Two-mode Dicke model of 2 qubits with a direct dipole coupling

N = 2 qubits with Pauli matrices X, Y, Z couple to two untruncated modes through q = a + a†, q′ = b + b† and y = ΣXᵢ/√N. In units of a's quantum,
H = a†a + 2.25b†b + 0.75ΣZᵢ + 0.3qy + 0.4q′y − 0.1y².
Enclose the ground energy E over all spin sectors, and ⟨q²⟩.

Bounds and percentage ranges are rounded outwards (lower ends down, upper ends up), and product states' energies are rounded up. Gaps and percentage errors come from the printed numbers.

With |A|² = A†A, a†a = |a − a†|²/4 + q²/4 − 1/2, so the commuting coordinates x = (q, q′, y) have the potential xᵀKx/4, with K = [1, 0, 0.6; 0, 2.25, 0.8; 0.6, 0.8, −0.4]. The qubits' splitting is Δ = 1.5. If their total spin were an oscillator (Holstein–Primakoff), the squared frequencies would be the eigenvalues of diag(1, 2.25, 1.5)(K + diag(0, 0, 1.5)), so z³ − 7.7125z² + 12.365625z − 3.459375 = 0 and z ≈ 0.355, 1.74, 5.62. The unrounded roots estimate E as (Σ√z − 4.75)/2 − 1.5 ≈ −1.7330. A product state with ⟨X⟩ = 0, and each mode in its best Gaussian state, gives E ≤ −1.6000. Ritz's method on 9963 permutation-symmetric states about it gives E ≤ −1.6973, a gain of C ≈ 0.0973.

From below, subtract |A|²/4 for one operator A on each mode and each qubit, as if the ground state were a Gaussian in x.
For a: A = (a − a†) + 0.949q − 0.026q′ + 0.273y. Its commutator leaves (0.949 − 1)/2 = −0.0255.
For b: A = 1.5(b − b†) − 0.039q + 1.476q′ + 0.345y. Its commutator leaves (2.214 − 2.25)/2 = −0.018.
For a qubit: A = −icY + 1.372(X − y/√2) + (0.312q + 0.263q′ + 1.135y)/√2. Its own X has the weight 1.372 + (1.135 − 1.372)/2 = 1.2535, so c = 1.5/1.2535 ≈ 1.1966 makes the commutator supply 0.75Z. In the sum over the group, Σ(X − y/√N)² = N − y² and its cross terms cancel, so the group costs 2(c² + 1.372²)/4 ≤ 1.6572.
Let W's rows be the linear forms in x that end each A. What is left of K is
K + diag(0, 0, 1.372²) − WᵀW = [0.000534, 0.000182, 0.000258; 0.000182, 0.001579, −0.000627; 0.000258, −0.000627, 0.000605].
That is positive semidefinite, with the nonzero pivots 5.3e-4, 0.0015, 1.4e-4, so E ≥ −0.0255 − 0.018 − 1.6572 = −1.7007.

With more digits, and with parts of W left out:
restriction | lower bound | gap/C | time
no x in the modes' A (adiabatic) | −3.229 | 16 | 20 ms
W diagonal | −2.421 | 7.4 | 20 ms
no q or q′ in the qubits' A | −1.784 | 0.89 | 20 ms
no y in the modes' A | −1.801 | 1.1 | 20 ms
no restriction | −1.6999 | 0.027 | 20 ms
The oscillator estimate is too low by 34% to 37% of C.

Re-optimized squares give H + 0.05q² ≥ −1.6456 and H − 0.05q² ≥ −1.7623. Subtracting E ≤ −1.6973 and dividing shows 1.034 ≤ ⟨q²⟩ ≤ 1.3 in the ground state, where a's vacuum has 1.

With one thing changed, and C taken afresh in each row:
change | product state's ⟨X⟩ | its energy | oscillator estimate | E | gap/C
mode–qubit couplings × 0.25 | 0 | −1.600000 | −1.613987 | [−1.608790, −1.608771] | 0.0022
× 0.5 | 0 | −1.60000 | −1.63365 | [−1.62558, −1.62542] | 0.0063
× 0.75 | 0 | −1.60000 | −1.67012 | [−1.65505, −1.65431] | 0.014
× 1.5 | 0.417 | −1.606 | unstable | [−1.859, −1.839] | 0.086
× 2 | 0.842 | −1.893 | unstable | [−2.184, −2.103] | 0.39
each N × 4 | 0 | −6.1000 | −6.2330 | [−6.2215, −6.2194] | 0.018
each N × 20 | 0 | −30.10000 | −30.23302 | [−30.23038, −30.22969] | 0.0053